15 + 4 + 2 unequal charges on the sphere S² with the Yukawa repulsion exp(−2r)/r

21 classical particles lie on the unit sphere in ℝ³: 15 of kind A with charge q = 1, 4 of kind B with charge q = 2 and 2 of kind C with charge q = 4. A pair at chord distance r has the energy qq′ times exp(−2r)/r. Enclose the lowest total energy E₀.

Bounds are rounded outwards (lower ones down, upper ones up). Unless stated otherwise, gaps come from the printed bounds.

Write exp(−2r)/r as f(t), with t = x·y = 1 − r²/2. The zonal polynomials of S² are P₁ = t, P₂ = (3t² − 1)/2, P₃ = (5t³ − 3t)/2, P₄ = (35t⁴ − 30t² + 3)/8, … By the addition theorem, Σ_ij z_i z_j P_k(t_ij) ≥ 0 for any weights z.

First take z = q. Then any h = Σ c_k P_k ≤ f with c₁, c₂, … ≥ 0 gives E₀ ≥ [961c₀ − 63h(1)]/2, as Σq = 31 and Σq² = 63. That is the Delsarte–Yudin problem for M = 961/63 ≈ 15.254 equal particles. If their low multipoles vanished, a particle's partners would have Σ t^j = M⟨t^j⟩ − 1, with the uniform average ⟨t^j⟩, that is −1, 4.0847, −1, 2.0508, −1, 1.1791, … The best h of degree m touches f at the nodes t of their Gauss or Radau rule, with weights w, and proves 31.5 Σ w f. The table uses the unrounded t and w.
m | t (w) | f(t) | lower bound
1 | −0.070 (14.25) | 0.03665 | 16.4
2 | −1 (3.5), 0.233 (10.75) | 0.009158, 0.06777 | 23.9
3 | −0.620 (6.88), 0.442 (7.38) | 0.01518, 0.1145 | 29.89
4 | −1 (1.46), −0.382 (6.88), 0.523 (5.91) | 0.009158, 0.02162, 0.1452 | 32.14
5 | −0.832 (3.21), −0.207 (5.88), 0.559 (5.17) | 0.01137, 0.02880, 0.1625 | 32.92

A single h touches f at the same t for all pairs, whatever their charges. Instead give pairs of the kinds a and b their own h_ab = c_ab + Σ G_k[a, b] P_k ≤ f. If the matrices G_k are positive semidefinite, each multipole term T_k = ½ Σ_ij q_i q_j G_k[a_i, a_j] P_k(t_ij) is nonnegative, and E is a constant plus Σ_pairs qq′(f − h_ab) + Σ T_k. A certificate of degree 3, checked in interval arithmetic, is
h_AA = 0.0941 + 0.196 P₁ + 0.152 P₂ + 0.09 P₃
h_AB = 0.0925 + 0.178 P₁ + 0.132 P₂ + 0.068 P₃
h_AC = 0.0868 + 0.152 P₁ + 0.103 P₂ + 0.043 P₃
h_BB = 0.0898 + 0.163 P₁ + 0.117 P₂ + 0.052 P₃
h_BC = 0.083 + 0.139 P₁ + 0.09 P₂ + 0.033 P₃
h_CC = 0.0758 + 0.119 P₁ + 0.07 P₂ + 0.021 P₃
The G_k pass an exact positivity test, with determinants 1.2×10⁻⁷, 2.7×10⁻⁸, 2.0×10⁻⁹. The constant is qq′c_ab for each pair, less ½q² Σ_k G_k[a, a] for each particle:
E₀ ≥ 105 × 0.0941 + 120 × 0.0925 + 120 × 0.0868 + 24 × 0.0898 + 64 × 0.083 + 16 × 0.0758 − 7.5 × 0.438 − 8 × 0.332 − 16 × 0.21 = 30.7755.

Semidefinite programs give the best certificates. The middle columns are the dual optimum's nearest shell with at least 0.05 partners, as t (partners), and are uncertified.
degree | A around A | A around B | A around C | B around B | B around C | C around C | lower bound | seconds
1 | −0.005 (14) | −0.038 (15) | −0.101 (15) | −0.072 (3) | −0.136 (4) | −0.203 (1) | 16.5 | 0.1
2 | 0.321 (10.99) | 0.275 (11.66) | 0.187 (9.74) | 0.227 (1.63) | 0.134 (3.6) | 0.034 (1) | 24.3 | 0.2
3 | 0.553 (7.74) | 0.494 (6.38) | 0.379 (7.92) | 0.432 (2.47) | 0.309 (2.05) | 0.174 (0.67) | 30.89 | 0.2
5 | 0.719 (4.71) | 0.639 (3.22) | 0.467 (7.3) | 0.551 (2.5) | 0.368 (1.47) | 0.17 (0.26) | 35.391 | 0.4
8 | 0.748 (2.76) | 0.664 (4.98) | 0.547 (7.18) | 0.554 (1.29) | −0.168 (3.39) | −0.279 (0.7) | 36.2366 | 0.7
13 | 0.749 (2.63) | 0.665 (5.27) | 0.547 (7.18) | 0.565 (0.95) | −0.144 (3.65) | −0.314 (0.53) | 36.2519 | 1.1
22 | 0.749 (2.63) | 0.665 (5.27) | 0.547 (7.18) | 0.565 (0.94) | −0.144 (3.63) | −0.315 (0.55) | 36.2522 | 2.3

The best of 800 numerical descents (point group C1) has its nearest pairs in these ranges (up to four in a row).
pairs | t (partners) | energy of all such pairs
A around A | 0.79 to 0.71 (2.8), 0.33 to 0.17 (2.93), 0.1 to −0.49 (5.07), −0.58 to −0.98 (3.2) | 10.44778
A around B | 0.68 to 0.6 (5.25), 0.19 to 0.02 (3.5), −0.06 (0.25), −0.19 to −0.23 (0.5) | 11.91519
A around C | 0.58 to 0.51 (6), 0.06 to 0.05 (1), −0.01 to −0.1 (3), −0.36 (0.5) | 9.36047
B around B | 0.59 (0.5), −0.03 (1), −0.64 (0.5), −0.74 (0.5) | 1.18410
B around C | 0.46 to 0.42 (1), −0.12 to −0.17 (1.5), −0.23 to −0.25 (1.5) | 3.23665
C around C | −0.83 (1) | 0.18162
So 36.2522 ≤ E₀ ≤ 36.3259. Relative to the upper bound, the gap is 9.4% with a single h of degree 5, and with matrices 55% at degree 1, 33% at 2, 15% at 3, 2.6% at 5, 0.25% at 8, 0.20% at 13 and 0.20% at 22.

From unrounded values, the last gap comes from f − h on AA pairs (21%), f − h on AB pairs (13%), T₇ (11%), T₈ (9%) and other terms, each no larger (46% in all). In the degree-22 certificate, the top eigenvectors of G₁, G₂, …, times the charges, weight a C 2.81, 2.33, 1.72, 1.02, 0.26, −0.54, −1.37 times as much as an A, against the charge ratio 4.